Gap of an XYZ ferromagnet at its factorizing field on the honeycomb bilayer

Spins ½ sit on the honeycomb bilayer (each site has 3 in-plane bonds and 1 interlayer bond). H sums a term h over the bonds: P + (2/3)Q, where P projects on |↑↑⟩ − 2|↓↓⟩ and Q on the singlet. Bound the least nonzero level Δ in the limit of large tori.

All bounds are rounded outwards (lower ones down, upper ones up). The percentage width comes from the printed bounds.

In Pauli matrices, h = 5/12 − (11/30)XX′ + (1/30)YY′ + (1/12)ZZ′ − (3/20)(Z + Z′). The two uniform products of |↑⟩ ± (√2/2)|↓⟩ have zero energy, and overlap by 1/3 per site.

Upper bounds. Call one ground state's spin 0 and the orthogonal spin 1. Then h gives 01 the energy 11/15 and 11 the energy 1/5, with amplitude 1/15 for 01 ↔ 10 and −√2/5 for 01 ↔ 11. Waves of a few flips become orthogonal to both ground states on large tori. One flip spread evenly over all sites costs 4 × 4/5 = 16/5. The normalized uniform waves of one flip, two on in-plane bonds and two on interlayer bonds have the matrix [[16/5,−2√3/5,−2/5], [−2√3/5,23/5,0], [−2/5,0,23/5]], whose lowest level gives Δ ≤ 2.84. The best one-flip Bloch wave found gives Δ ≤ 2.67. Allowing up to 4 moves away from one flip gains nothing in the first 3 digits.

Lower bounds come from H² ≥ γH. In H², products of disjoint bonds are ≥ 0, and adjacent ones obey {h,h′} ≥ −c(h + h′), with c set by the worse parity sector of three spins:
on ↓↑↑, ↑↓↑, ↑↑↓, ↓↓↓: h + h′ = [[8,−5,0,−6], [−5,10,−5,0], [0,−5,8,−6], [−6,0,−6,24]]/15, {h,h′} = [[30,−40,61,−102], [−40,50,−40,60], [61,−40,30,−102], [−102,60,−102,288]]/225, c = 31/120
Also (2/3)h ≤ h² ≤ h. So each bond is left with γ = 2/3 − 6 × 31/120 ≈ −0.88, which proves nothing.

Knabe's argument squares the star of bonds at each site, which counts each adjacent pair once and each h² twice. The star of 4 has gap ≥ 0.64 (a root of 225x⁴ − 1740x³ + 4513x² − 4522x + 1464). Then each bond is left with γ = 0.64 + 0.64 − 1, and Δ ≥ 7/25.
The squares of bonds have gap ≥ 1.038 (a root of 75x³ − 525x² + 1096x − 656). Square each instead, correct the count of h², and pay c for the adjacent pairs left over. Then the weakest bonds, the in-plane ones, are left with γ = 1 × 1.038 − 4 × 31/120, and Δ ≥ 7/1500.

A semidefinite program instead splits H² − γH, sharing out its nearby products and each P and Q among clusters so that every cluster's operator is ≥ 0:
clusters added | shapes so far | unknown weights | Δ ≥ | seconds
three connected sites | 2 | 6 | fails (≈ −0.76) | 0.01
a site with its neighbours and all their mutual bonds | 3 | 12 | 0.447 | 0.04
loops of 4 and 6 sites | 5 | 24 | 1.21 | 0.09
all connected sets of 4 | 11 | 60 | 1.21 | 0.2
all connected sets of 5 | 25 | 236 | 1.31 | 0.5
two loops with a common bond, up to 7 sites | 26 | 250 | 1.43 | 0.5
Without the products of disjoint bonds, the last row would give 0.447.

So 1.43 ≤ Δ ≤ 2.67, a width of 46% of the upper bound.